Bottom of the lowest band, from local energies, in a face-centred cubic lattice with space group Fd3̄m

A particle in the infinite continuum has H = −∇² + V, where

V = −0.5 C₁
C₁ = cos(3x + y + z) + cos(3x + y − z) + cos(3x − y + z) − cos(3x − y − z) + cyclic

Lengths are in units of a/2π and energies of (2πħ/a)²/2m, for a cube of side a. Reciprocal vectors G = (h, j, l) have integer entries that are all even or all odd, and |G|² = h² + j² + l². Bound the least energy E₀, which is measured from V's mean. “+ cyclic” adds the two images, under x → y → z → x, of all the terms before it in its sum.

Bounds are rounded outwards (lower ones down, upper ones up). Percentages come from the printed numbers.

Term by term V ≥ −(0.5×12) = −6, and subdividing the cell proves V ≥ v = −4.25. To improve on E₀ ≥ −4.25, write H = (∇ + ∇S)†·(∇ + ∇S) + ε, with S real and periodic. Here ε = V + ∇²S − |∇S|² is the local energy of exp(−S). The first term is nonnegative and annihilates exp(−S), so min ε ≤ E₀ ≤ max ε (Barta).

Build S from C₁. Each symmetrized wave C below has −∇²C = tC, so its coefficient in ∇Cᵢ·∇Cⱼ is that in CᵢCⱼ times (tᵢ + tⱼ − t)/2.

wave | t | size at most
C₁ | 11 | 12
C₂ = cos(2x + 2y) − cos(2x − 2y) + cyclic | 8 | 6
C₃ = cos 2x cos 2y cos 2z | 12 | 1
C₄ = cos 4x sin 2y sin 2z + cyclic | 24 | 3
C₅ = cos(4x + 4y) + cos(4x − 4y) + cyclic | 32 | 6
C₆ = sin 4x sin 4y cos 2z + cyclic | 36 | 3
C₇ = sin 6x sin 2y + sin 6x sin 2z + cyclic | 40 | 6
C₈ = cos 6x cos 2y cos 2z + cyclic | 44 | 3

C₁² = 6 − 3 C₂ + 12 C₃ − 8 C₄ + 2 C₅ − 4 C₆ − 2 C₇ + 2 C₈, so |∇C₁|² = 66 − 21 C₂ + 60 C₃ + 8 C₄ − 10 C₅ + 28 C₆ + 18 C₇ − 22 C₈

For S = s₁C₁, ε has mean −66 s₁², and its terms include C₁ times −0.5 − 11 s₁.

The coefficient −1/22 would make ∇²S cancel V. Tuned for a term-by-term estimate, S = −0.045 C₁ gives
ε = −0.13365 − 0.005 C₁ + 0.042525 C₂ − 0.1215 C₃ − 0.0162 C₄ + 0.02025 C₅ − 0.0567 C₆ − 0.03645 C₇ + 0.04455 C₈.
The waves add up to at most 1.1292 in size, so E₀ ≥ −1.263.

Tuned for the true minimum, S = −0.043 C₁ gives
ε = −0.122034 − 0.027 C₁ + 0.038829 C₂ − 0.11094 C₃ − 0.014792 C₄ + 0.01849 C₅ − 0.051772 C₆ − 0.033282 C₇ + 0.040678 C₈.
Subdivision proves −0.579 ≤ ε ≤ 0.23 everywhere.

Since min ε is concave in S, it can be maximized numerically, and then proved by subdivision. The listed waves join S in order of their terms' sizes in the last ε above. The shortfall is measured from the upper end of −0.13814 ≤ E₀ ≤ −0.13813, which Ritz's method and a Schur complement give in 811 fully symmetric functions (the ground state is positive, so it has that symmetry).

waves in S | rounded coefficient of C₁ | E₀ ≥ | relative shortfall | time
C₁ | −0.043 | −0.579 | 319% | 0.2 s
+ C₂, C₇ | −0.044 | −0.295 | 114% | 0.8 s
+ C₃, C₆, C₈ | −0.046 | −0.211 | 53% | 0.9 s
+ C₄, C₅ | −0.046 | −0.168 | 22% | 0.8 s

Second-order perturbation theory gives −0.5²×6/11 ≈ −0.1364, which is provably too high, by about 1.3% of |E₀|.

Scale V by λ, and compare the first row's bound and relative shortfall with those of the Schur complement on the 4 functions of least t, which lowers λV among the rest to a floor proved afresh for each λ. Barta's bounds use the unrounded coefficients.

λ | E₀ at most | floor of λV | rounded coefficient in S | Barta | Schur
0.25 | −0.00852945 | −1.07 | −0.011 | −0.03745 (339%) | −0.00852989 (0.0052%)
1 | −0.13813 | −4.25 | −0.043 | −0.579 (319%) | −0.13869 (0.41%)
4 | −2.92 | −17 | −0.12 | −6.28 (115%) | −7.05 (141%)
16 | −36.6 | −67.9 | −0.29 | −41.9 (14%) | −62.6 (71%)

Barta's bound is the higher only at λ = 4 and 16.